A donor in a prolate valley and a magnetic field

The masses along x, y and z are 1, 1 and 10. In effective atomic units H = ½(p_x + A_x)² + ½(p_y + A_y)² + 0.05p_z² − 1/r, with A = 0.25(−y, x, 0) for a field B = 0.5. Enclose E, the second level with L_z = m = −2 and even parity under z → −z, in the 3D continuum.

Bounds are rounded outwards (lower ones down, upper ones up). Gaps and percentages come from the printed numbers.

Without the attraction the spectrum starts at E₀ = 0.25, the lowest Landau level.

Lowering every inverse mass to 0.1 and dropping the harmonic term leaves a Coulomb level with n = 4, so E ≥ −1/(2·0.1·4²) − 0.5 ≥ −0.8125.

To prove E ≥ ε, show that H − ε has at most one negative eigenvalue. For a share t of the kinetic energy, write H − ε = [t(p² + λ²)/2 − 1/r] + W. The bracket is diagonal in the Sturmians, which are Coulomb functions with the common exponent λ and ⟨1/r⟩ = 1. Its entries are tλn − 1, with n = radial nodes + ℓ + 1, so only the first few are negative. W is a sum of squares ‖Xψ‖². Projecting each Xψ on a few Sturmians can only lower it, and leaves a finite matrix (Bazley–Fox).

Take t = 0.1, λ = 2 and ε = −0.0251, so that W = 0.45|p_x − ip_y − 0.25i(x − iy)|² + 0.003125(x² + y²) + 0.0001 in this sector, where |X|² means X†X. Drop the last term, which is positive. Let c₁ to c₈ be ψ's coefficients on (nℓ) = 3d, 4d, 5d, 5g, 6d, 6g, 7d, 7g. The bracket is nonnegative on all others, and on these it gives
  −0.4c₁² − 0.2c₂² + 0.2c₅² + 0.2c₆² + 0.4c₇² + 0.4c₈².
Projected on n ≤ 5, the term in |p_x − ip_y − 0.25i(x − iy)|² adds
  1.364(c₁ + 0.7281c₂ − (√21/21)c₃ + 0.3838c₄ − 0.2879c₅ + 0.1571c₆ + 0.03306c₇ − 0.01927c₈)²
  + 0.7065(c₂ + 0.9096c₃ − 0.1787c₄ − 1.039c₅ + 0.5950c₆ + (3√21/133)c₇ − 0.06023c₈)².
The term in x² + y² adds
  0.01406(c₁ − (√6/2)c₂ + (√21/7)c₃ − (5√7/42)c₄ − (√14/28)c₅ + (√70/84)c₆)²
  + 0.02109(c₂ − (3√14/7)c₃ + (5√42/189)c₄ + (3√21/14)c₅ − 0.3524c₆ − (√21/21)c₇ + 0.1271c₈)²
  + 0.01219(c₃ − (31√6/52)c₅ + (3√6/13)c₇)²
  + 0.01411(c₄ − (7√10/26)c₆ + (2√55/65)c₈)²
  + 0.002840(c₅ − (2/3)c₇)²
  + 0.009090(c₆ − (√22/11)c₈)².
The sum has the diagonal 0.978, 1.27, 0.722, 0.240, 1.13, 0.506, 0.415, 0.406. Eliminating c₈ down to c₁ gives the pivots 0.406, 0.415, 0.496, 0.612, 0.239, 0.102, 0.035, −0.361. With only one negative pivot, E ≥ −0.0251.

Now every square is projected on n ≤ N + 1 and ℓ ≤ max ℓ + 1. The upper bound is Rayleigh–Ritz's on n ≤ N, with its own λ, and both are checked in interval arithmetic.
N | max ℓ | functions | λ | t | lower | upper | gap/binding | seconds, given λ
4 | 3 | 2 | 2 | 0.098 | −0.024 | 0.54 | 2.6 | 0.03
5 | 4 | 4 | 1.8 | 0.094 | 0.0270 | 0.069 | 0.20 | 0.03
7 | 6 | 9 | 2 | 0.077 | 0.03586 | 0.0415 | 0.026 | 0.03
9 | 8 | 16 | 2.5 | 0.055 | 0.036494 | 0.03713 | 0.0030 | 0.04
12 | 11 | 30 | 2.5 | 0.055 | 0.0365707 | 0.036606 | 1.7e-4 | 0.03
16 | 15 | 56 | 3 | 0.04 | 0.036575242 | 0.03657566 | 2.0e-6 | 0.04
22 | 19 | 108 | 4 | 0.024 | 0.0365753007 | 0.0365753067 | 2.8e-8 | 0.09
The binding energy obeys 0.2134246933 ≤ E₀ − E ≤ 0.2134246993, and relative gaps use its lower end. The earlier lower bounds fall short of the best upper one by 398% (heaviest mass) and 29% (the worked projection).

At N = 12 and ε = 0.0365707, W = 0.4725|p_x − ip_y − 0.25i(x − iy)|² + 0.00171875(x² + y²) + 0.0225p_z² + 0.0003043. Without the term in |p_x − ip_y − 0.25i(x − iy)|², the bound is −0.31; without x² + y², the bound is 0.017; without p_z², the bound is 0.009.

Keeping only the lowest angular momenta, at N = 12 and the same λ, with t searched afresh:
max ℓ | its weight in ψ at N = 22 (uncertified) | lower | upper
2 | 0.2180 | −0.044 | 0.40
4 | 0.7343 | 0.026 | 0.0426
6 | 0.0437 | 0.03603 | 0.0379
8 | 0.0038 | 0.036530 | 0.03677

The best Ritz function's moments (uncertified) are ⟨1/r⟩ ≈ 0.268, ⟨x² + y²⟩ ≈ 10.7, ⟨z²⟩ ≈ 6.53, ⟨p_x² + p_y²⟩ ≈ 0.843 and ⟨p_z²⟩ ≈ 0.946.

Other levels, bounded the same way:
sector | level | lower | upper | level − E ≥ | ≤
m = 0, even in z | 1 | −0.89480 | −0.89478 | −0.93138 | −0.93135
m = 0, odd in z | 1 | −0.32968 | −0.32966 | −0.36626 | −0.36623
m = −1, even in z | 1 | −0.19484 | −0.19478 | −0.23142 | −0.23135
m = −2, even in z | 1 | −0.06934 | −0.06933 | −0.10592 | −0.10590

Varying B:
B | E₀ | binding at least | at most
0.15 | 0.075 | 0.13593 | 0.13594
0.35 | 0.175 | 0.18674 | 0.18675
0.5 | 0.25 | 0.21342 | 0.21343
0.7 | 0.35 | 0.24181 | 0.24184